A donor in a parabolic well

The confinement has ω_z = 0.1. In effective atomic units and without spin, H = ½p² + 0.005z² − 1/r. Enclose E, the second level with L_z = m = 1 and even parity under z → −z, in the 3D continuum.

Bounds, including intermediate ones, are rounded outwards (lower ones down, upper ones up), and each ε up to which W ≥ 0 is proved is rounded down. Gaps and percentages come from the printed numbers.

Expanded, H = H₀ − 1/r with H₀ = ½p² + 0.005z². Its spectrum in the sector starts at E₀ = 0.5·0.1 = 0.05.

Dropping the harmonic terms leaves the Coulomb level n = 3, so E ≥ −1/18. Giving 0.435p² to the attraction puts its level n = 3 at −(1/18)/0.87. Then H₀ − 0.435p² starts at 0.05·√0.13 ≥ 0.01802. Together, E ≥ −0.04584.

To prove E ≥ ε, show that H − ε has at most one negative eigenvalue. For a share t of the kinetic energy, write H − ε = [t(p² + λ²)/2 − 1/r] + W. The bracket is diagonal in the Sturmians, which are Coulomb functions with the common exponent λ and ⟨1/r⟩ = 1. Its entries are tλn − 1, with n = radial nodes + ℓ + 1, so only the first few are negative. If W ≥ 0, then W ≥ WP(PWP)⁻¹PW for any projector P (Aronszajn), and with P on a few Sturmians that leaves a finite matrix. For one function φ, with w = ⟨s, Wφ⟩ on each Sturmian s, the determinant changes sign, so that one negative eigenvalue is lifted, if ⟨φ, Wφ⟩ + Σw²/(tλn − 1) < 0. Sturmians left out of a table have w = 0.

Take t = 0.9, λ = 0.35 and ε = −0.04. Then H₀ − 0.45p² starts at 0.05·√0.1 ≥ 0.015811. That is at least ε + tλ²/2 = 0.015125, so W ≥ 0. For the single Sturmian φ with nℓ = 3p,
  Wφ = [0.105/r − 0.02125 + 0.005z²]φ.
The table has each operator's element between s and φ at λ = 1. By scaling, w is their sum with the weights −0.02125/0.35 ≈ −0.060714 and 0.005/0.35³ ≈ 0.11662, plus 0.105 for s = φ.
s (nℓ) | overlap | z² | w | tλn − 1 | w²/(tλn − 1)
2p | −1 | −9/2 | −0.4641 | −0.37 | −0.5821
3p | 3 | 12 | 1.322 | −0.055 | −31.78
4p | −√10/2 | −9√10/2 | −1.564 | 0.26 | 9.408
4f | 0 | −4√15 | −1.807 | 0.26 | 12.56
5p | 0 | 18√5/5 | 0.9388 | 0.575 | 1.533
5f | 0 | 14√30/5 | 1.789 | 0.575 | 5.566
6p | 0 | −3√35/10 | −0.2070 | 0.89 | 0.04814
6f | 0 | −6√15/5 | −0.5420 | 0.89 | 0.3301
The last column and ⟨φ, Wφ⟩ = 1.322 add up to −1.6 < 0. That lifts one of the two negative eigenvalues, so E ≥ −0.04.

Now P takes all Sturmians with n ≤ N. The upper bound is Rayleigh–Ritz's in the same shells, with its own λ, and both are checked in interval arithmetic.
N | functions | λ | t | lower | upper | gap/binding | seconds, given λ
3 | 2 | 0.5 | 0.54 | −0.034 | 0.047 | 1.2 | 0.008
4 | 4 | 0.45 | 0.57 | −0.0250 | 0.005 | 0.46 | 0.008
6 | 9 | 0.5 | 0.456 | −0.0202 | −0.0099 | 0.16 | 0.01
8 | 16 | 0.6 | 0.326 | −0.0177 | −0.0137 | 0.061 | 0.01
11 | 30 | 0.6 | 0.317 | −0.01593 | −0.01479 | 0.017 | 0.01
15 | 56 | 0.6 | 0.31 | −0.01539 | −0.015204 | 0.0029 | 0.01
21 | 110 | 0.8 | 0.188 | −0.0152512 | −0.0152451 | 9.3e-5 | 0.04
29 | 210 | 0.8 | 0.188 | −0.015246415 | −0.015246313 | 1.6e-6 | 0.1
41 | 420 | 1 | 0.12 | −0.01524632525 | −0.01524632504 | 3.2e-9 | 0.2
The binding energy obeys 0.06524632504 ≤ E₀ − E ≤ 0.06524632525, and relative gaps use its lower end. The earlier lower bounds fall short of the best upper one by 62% (free atom), 47% (shared kinetic energy) and 38% (one-function projection). For a host like InP (mass 0.08, permittivity 12.5) the energy unit is 13.9 meV, so this level lies about 0.907 meV below E₀.

Keeping only the lowest angular momenta, at N = 21 and the same λ, with t searched afresh:
max ℓ | its weight in ψ at N = 41 (uncertified) | lower | upper
1 | 0.6894 | −0.051 | 0.036
3 | 0.2285 | −0.028 | 0.000
5 | 0.0622 | −0.0213 | −0.0106
7 | 0.0151 | −0.0179 | −0.0138
9 | 0.0036 | −0.0163 | −0.01480

At N = 21 and λ = 0.8, a small t leaves more Sturmians with tλn < 1, and a large t makes W ≥ 0 fail sooner:
t | 1/(tλ) | W ≥ 0 is proved up to ε = | lower
0.02 | 62.5 | 0.04309 | none found
0.05 | 25.0 | 0.03273 | none found
0.1 | 12.5 | 0.01543 | −0.015274
0.188 | 6.65 | −0.01511 | −0.0152512
0.37 | 3.38 | −0.07872 | −0.0788

The best Ritz function's moments (uncertified) are ⟨1/r⟩ ≈ 0.123, ⟨x² + y²⟩ ≈ 137 and ⟨z²⟩ ≈ 4.61.

Other levels, bounded the same way:
sector | level | lower | upper | level − E ≥ | ≤
m = 0, even in z | 1 | −0.495154 | −0.495153 | −0.479908 | −0.479906
m = 0, odd in z | 1 | −0.067348 | −0.067347 | −0.052102 | −0.052100
m = 1, odd in z | 1 | 0.040578 | 0.040579 | 0.055824 | 0.055826
m = 1, even in z | 1 | −0.104289 | −0.104287 | −0.089043 | −0.089040

Varying a factor on the confining frequencies:
factor | E₀ | binding at least | at most
0.3 | 0.015 | 0.061442 | 0.061444
0.7 | 0.035 | 0.063915 | 0.063917
1 | 0.05 | 0.065246 | 0.065247
1.4 | 0.07 | 0.066612 | 0.066613